Stark shift of ethanethiol at 100 kV/cm

Treat ethanethiol (SMILES CCS), with the dihedral C–C–S–H near 65°, as a rigid rotor with principal axes a, b and c, ignoring nuclear spin and any torsion or inversion (whose tunnelling can average away a component of a real dipole). Its calculated dipole (B3LYP/def2-SVPD) is 1.56 D along the a axis, 0.22 D along the b axis and 0.64 D along the c axis. With no angular momentum about the field, a state is a function of the field's direction n = (x, y, z) in the frame (a, b, c). In GHz, with its rounded rotational constants, a coupling of 0.5034 per D·kV/cm and L = −i n×∇ on the unit sphere,

H = 28.9 L_x² + 5.17 L_y² + 4.76 L_z² − 78.5x − 11.1y − 32.2z.

Bound its lowest eigenvalue E, and how well 100 kV/cm orients the dipole. All claims are about this model, not about experiment.

Bounds, including derived ones and any figure marked "at least", are rounded outwards (lower ones down, upper ones up), and the field term's minimum is rounded down. Gaps and percentages come from the printed bounds.

The field term alone gives E ≥ −85.5705. To use the kinetic energy, take Barta's bound E ≥ min Hψ/ψ with ψ = exp(k·n). The linear part of this local energy is (9.93k_x − 78.5)x + (33.66k_y − 11.1)y + (34.07k_z − 32.2)z, and the rest is −28.9(n×k)_x² − 5.17(n×k)_y² − 4.76(n×k)_z². Cancelling the linear part, with k ≈ (7.91, 0.33, 0.945), proves E ≥ −336, worse than before. The better choice k = (2.3, 0.185, 0.54) has

Hψ/ψ ≈ −55.661x − 4.873y − 13.802z − 1.67x² + 4.051xy + 12.842xz − 33.608y² + 5.774yz − 28.338z².

Add 34.95(x² + y² + z² − 1), which is zero, and complete the squares:

33.28(x + 0.06086y + 0.1929z − 0.8363)² + 1.219(y + 2.048z − 0.6092)² + 0.261(z − 0.04031)² − 58.677.

Done in exact fractions, this gives E ≥ −58.68.

From above, k = (2.66, 0.2, 0.6) has |⟨n⟩| = coth 2|k| − 1/(2|k|) = 0.8171637, with |k| = 2.734154, and energy (0.8171637/2.734154)(4.965·2.66² + 16.83·0.2² + 17.035·0.6² − 78.5·2.66 − 11.1·0.2 − 32.2·0.6). Hence E ≤ −56.311.

For a convergent ladder, keep the spherical harmonics up to J, and within the rest replace the field term by its minimum, about −85.5705. That lowers H and leaves only shell J + 1 coupled; higher shells lie above 4.76(J + 2)(J + 3) − 85.5705. At J = 0 the coupled levels solve E = −78.5²/[3(−75.64 − E)] − 11.1²/[3(−51.91 − E)] − 32.2²/[3(−51.50 − E)], and the bound is the least of all these.

J | lower | Ritz (upper) | gap/|E| | time
0 | −99 | 0 | 176% | 6 ms
1 | −83 | −43 | 71% | 5 ms
2 | −62.6 | −54.1 | 15% | 6 ms
3 | −56.67 | −56.15 | 0.92% | 7 ms
4 | −56.402 | −56.381 | 0.037% | 8 ms
5 | −56.39414 | −56.39363 | 0.00090% | 10 ms
6 | −56.393994 | −56.393985 | 1.6×10⁻⁵% | 10 ms
7 | −56.393992 | −56.393991 | 1.8×10⁻⁶% | 20 ms

So the exponentials miss E by 4.1% from below and 0.15% from above, and the ladder passes them at J = 3 and J = 4. Second-order perturbation theory, −(78.5²/9.93 + 11.1²/33.66 + 32.2²/34.07)/3 = −218, is too low by at least 160. Harmonic libration about the field, with quanta 29.61 and 38.42, gives half their sum less 85.5705, or −51.56, too high by at least 4.8. Taken alone, the dipole along a gives [−53.129, −53.128], the dipole along b gives [−1.1944, −1.1943] and the dipole along c gives [−8.7706, −8.7705]; their sum is too low by at least 6.6.

E is concave in the field, and its slope against the relative field is −√(78.5² + 11.1² + 32.2²)⟨cos⟩, for the angle between dipole and field. At 99 and 101 kV/cm it is at least −55.70582 and −57.08299, against at most −56.39399 midway. So (−55.70582 + 56.39399)/0.01 ≤ √(78.5² + 11.1² + 32.2²)⟨cos⟩ ≤ (−56.39399 + 57.08299)/0.01, and for ethanethiol ⟨cos⟩ lies in [0.80421, 0.80519]. The last Ritz state has ⟨n⟩ = (0.794, 0.063, 0.181), uncertified, for a dipole along (0.917, 0.13, 0.376). The next eigenvalue of this H, 9.93 above E without a field, lies in [−14.90245, −14.90243] by the last row's matrices, which is 41.4915 to 41.4916 above it.

Gaps and ratios use the printed bounds unless stated. Intermediate decimals and uncertified values are each rounded from full precision. The comparisons with E use the table's best bounds, which are tighter than the worked exponentials'.